Weighted clusters for the spin-1/2 J–Q model on the stacked breathing kagome lattice, J = (0.5, 0.2, 1), Q = 1

Spins 1/2 sit on the infinite stacked breathing kagome lattice (identical layers directly above each other). Its 3D cell has three sites (A1 to A3), and A2(1,−1,0) is A2 shifted by (1,−1,0) cells. Each cell's nine bonds form three symmetry classes:
class 1, J₁ = 0.5: A1–A2, A1–A3, A2–A3 (in a layer, making triangles)
class 2, J₂ = 0.2: A1–A2(1,−1,0), A1–A3(0,−1,0), A2–A3(−1,0,0) (in a layer, making triangles)
class 3, J₃ = 1: A1–A1(0,0,1), A2–A2(0,0,1), A3–A3(0,0,1) (between layers, making chains)
H = Σ J Sᵢ·Sⱼ − Q Σ R counts each bond once, with Q = 1 and ħ = 1. Each cell has a term R on the rings A1–A1(0,0,1)–A2(1,−1,1)–A2(1,−1,0), A1–A1(0,0,1)–A3(0,−1,1)–A3(0,−1,0) and A2–A2(0,0,1)–A3(−1,0,1)–A3(−1,0,0). On a ring 1–2–3–4, R = Π₁₂Π₃₄ + Π₁₄Π₂₃, with the singlet projector Πᵢⱼ = 1/4 − Sᵢ·Sⱼ. Bound the ground-state energy per site, e.

Bounds are rounded outwards (lower ones down, upper ones up). Unless stated otherwise, gaps and percentages come from the printed numbers.

Let c₁, c₂, c₃ be the means of ⟨S·S⟩ over each class and r that of ⟨R⟩ over the rings. Then e = 0.5 c₁ + 0.2 c₂ + c₃ − r. One bond has S·S = −3/4, 1/4 at total spin 0, 1, with levels −0.375, 0.125 in class 1; −0.15, 0.05 in class 2; −0.75, 0.25 in class 3. R lies between 0 and 3/2. Term by term, e ≥ −0.375 − 0.15 − 0.75 − 1.5 = −2.7750.

Any state bounds e from above. These repeat a unit along the given cell vectors, perhaps with commuting or disjoint gates on top, so that interval arithmetic can evaluate them on the infinite lattice.
optimized unit | repeated by | e ≤
twelve unentangled spins | (1,0,1) (1,−2,1) (0,0,2) | −0.7370
one 12-site cluster | (1,0,0) (0,1,1) (0,1,−3) | −1.1660
one 12-site cluster joined by three 4-site gates | (1,0,0) (0,1,1) (0,1,−3) | −1.1710

For Anderson's cluster bound, spread one cell's total couplings, 1.5 for c₁, 0.6 for c₂, 3 for c₃ and −3 for r, over the matching terms in a cluster, to make an operator W. Averaged over its symmetry copies, ⟨W⟩ = 3e in the ground state, so e ≥ λ/3 for its lowest eigenvalue λ. The weights can be tuned, and other terms added with weights that cancel over equivalent places, since neither changes that average. These are five of 38 clusters tried with tuned weights, each the best trade-off of bound and simplicity in its size range, except IV, picked as a weaker contrast:
I, a class-2 triangle with five of its twelve neighbours: A1, A3(0,−1,0), A2(1,−1,0), A1(0,0,1), A1(0,0,−1), A2(1,−1,1), A2(1,−1,−1), A2
II, a class-2 triangle with seven of its twelve neighbours: A1, A3(0,−1,0), A2(1,−1,0), A1(0,0,1), A1(0,0,−1), A2(1,−1,1), A2(1,−1,−1), A2, A3(0,−1,1), A3(0,−1,−1)
III, A1 with its six neighbours and six further sites: A1, A2, A3, A3(0,−1,0), A2(1,−1,0), A1(0,0,1), A1(0,0,−1), A1(0,0,2), A1(0,0,−2), A3(0,−1,1), A3(0,−1,−1), A2(1,−1,1), A2(1,−1,−1)
IV, a class-1 bond with seven of its nine neighbours and four further sites: A1, A2, A3, A3(−1,0,0), A3(0,−1,0), A1(0,0,1), A1(0,0,−1), A2(0,0,1), A2(0,0,−1), A3(−1,0,1), A3(−1,0,−1), A3(0,−1,1), A3(0,−1,−1)
V, a square with six of its 14 neighbours and six further sites: A1, A1(0,0,1), A3(0,−1,1), A3(0,−1,0), A2(1,−1,0), A2(1,−1,1), A2(1,−1,−1), A2(1,−1,2), A1(0,0,−1), A1(0,0,2), A3(0,−1,−1), A3(0,−1,2), A1(1,−1,0), A3(1,−1,0), A1(1,−1,1), A3(1,−1,1)

The table has certified lower bounds on e, with the number of free weights in brackets. The gap is from a row's best bound to the best trial state's energy, relative to 1.0460, that state's depth below the infinite-temperature energy −0.125.
cluster | sites | bonds by class | equal weights | tuned weights | added pair terms | added four-site terms | gap | seconds
I | 8 | 1+5+4 | −1.7416 | −1.4455 (4) | −1.4228 (8) | −1.4166 (35) | 23% | 0.2
II | 10 | 1+9+6 | −1.4780 | −1.3950 (9) | −1.3909 (18) | −1.3860 (176) | 21% | 2
III | 13 | 3+9+8 | −1.4575 | −1.3222 (7) | −1.3187 (14) | not run | 14% | 1
IV | 13 | 5+6+8 | −1.7596 | −1.6621 (4) | −1.6549 (10) | not run | 46% | 0.8
V | 16 | 6+12+11 | −1.5623 | −1.3462 (11) | −1.3365 (24) | not run | 16% | 33
On III, tuned weights close 47% of the gap from −1.4575 and added pair terms 1.2%. The 10 sites of II beat the 13 of IV by 0.2689.

Number the sites of III from 1 to 13. Each row's terms share its weight evenly.
for | terms | equal weight | mean in a ground state of that W | tuned weight
c₁ | 1–2, 1–3 | 1 | 0.000 | 1.32
c₁ | 2–3 | 0.5 | −0.750 | 0.18
c₂ | 1–4, 1–5 | 2/15 | −0.076 | 0.16
c₂ | 4–5 | 1/15 | −0.242 | 0.44
c₂ | 6–10, 6–12, 7–11, 7–13 | 4/15 | −0.040 | −0.26
c₂ | 10–12, 11–13 | 2/15 | −0.477 | 0.26
c₃ | 1–6, 1–7 | 0.75 | −0.460 | 3.11
c₃ | 4–10, 4–11, 5–12, 5–13 | 1.5 | −0.442 | −1.92
c₃ | 6–8, 7–9 | 0.75 | −0.408 | 1.81
r | 1–6–10–4, 1–6–12–5, 7–1–4–11, 7–1–5–13 | −2 | 0.763 | −3.22
r | 5–12–10–4, 13–5–4–11 | −1 | 1.058 | 0.22
Equal weights let c₁ be −0.750 on 2–3 but 0.000 on the equivalent 1–2. Tuning gives these two terms the weights 0.18 and 0.66, and both means become −0.120 in a mixture of the tuned W's lowest states. For total Sᶻ = 1/2, 3/2, 5/2, 7/2, 9/2, W's lowest levels are −3.9678, −3.9540, −3.7789, −3.5328, −2.7342, and no other sector goes below the least of them. With these rounded weights, interval Cholesky factorization proves W ≥ −3.9678, so e ≥ −1.3226. The table's −1.3222 comes from a separate certificate, with the weights tuned to seven decimals.

That optimum still tells apart operators that the lattice makes equivalent. Added terms equalize the sets (a) and (b) in turn, each the best of up to four tried, using five of the seven further free weights.
set | added terms | mean just before its turn | weight
(a) | S·S on 1–10, 1–11, 1–12, 1–13 | 0.101 | 0.5
(a) | S·S on 4–6, 4–7, 5–6, 5–7 | 0.101 | −0.06
(a) | S·S on 4–12, 4–13, 5–10, 5–11 | 0.075 | −0.42
(a) | S·S on 8–10, 8–12, 9–11, 9–13 | 0.106 | −0.02
(b) | S·S on 4–8, 4–9, 5–8, 5–9 | −0.079 | −0.32
(b) | S·S on 6–11, 6–13, 7–10, 7–12 | −0.066 | 0.32
(b) | S·S on 10–13, 11–12 | −0.076 | 0
The eleven earlier weights are now 1.32, 0.18, 0.34, 0.12, 0, 0.14, 3.38, −2.31, 1.93, −3.11, 0.11. With this rounding, W ≥ −3.9577, so e ≥ −1.3193, a gain of 0.0033. With unrounded weights, the two steps bring 78% and 22% of the gain. The table's −1.3187 comes from a separate certificate, with all 14 free weights tuned to seven decimals.

The best lower bound is the table's entry for III with added pair terms, whose certificate isn't printed. So −1.3187 ≤ e ≤ −1.1710, which is 0.4340 to 0.5817 below the unentangled state's −0.7370. Diagonalizing 18 sites with periods (1,0,2) (1,−1,−2) (0,1,−2) gives an uncertified −1.2725.
uncertified mean | optimum of cluster III | best trial state | difference × coefficient in e
c₁ | −0.1164 | −0.0004 | 0.0580
c₂ | −0.1530 | −0.1446 | 0.0017
c₃ | −0.4184 | −0.3708 | 0.0476
r | 0.8114 | 0.7711 | 0.0403
The last column adds up to 0.1476, which differs from cluster III's gap of 0.1477 owing to rounding.

Retuning cluster III, without added terms, at other values of Q gives these bounds, beside its uncertified means:
Q | e ≥ | c₁ | c₂ | c₃ | r
0.25 | −0.7335 | −0.16 | −0.13 | −0.44 | 0.74
0.5 | −0.9239 | −0.14 | −0.14 | −0.44 | 0.78
0.75 | −1.1210 | −0.13 | −0.15 | −0.43 | 0.80
1.25 | −1.5259 | −0.11 | −0.16 | −0.41 | 0.82
1.5 | −1.7312 | −0.11 | −0.16 | −0.41 | 0.82
2 | −2.1448 | −0.10 | −0.17 | −0.40 | 0.83
Used as a trial state at another Q, the original ground state has energy e + (−r)(Q − 1), which can't be below that row's bound. Since e ≤ −1.1710, Q = 2 gives r ≤ (−2.1448 + 1.1710)/(−1) ≤ 0.974 and Q = 0.25 gives r ≥ (−0.7335 + 1.1710)/0.75 ≥ 0.583.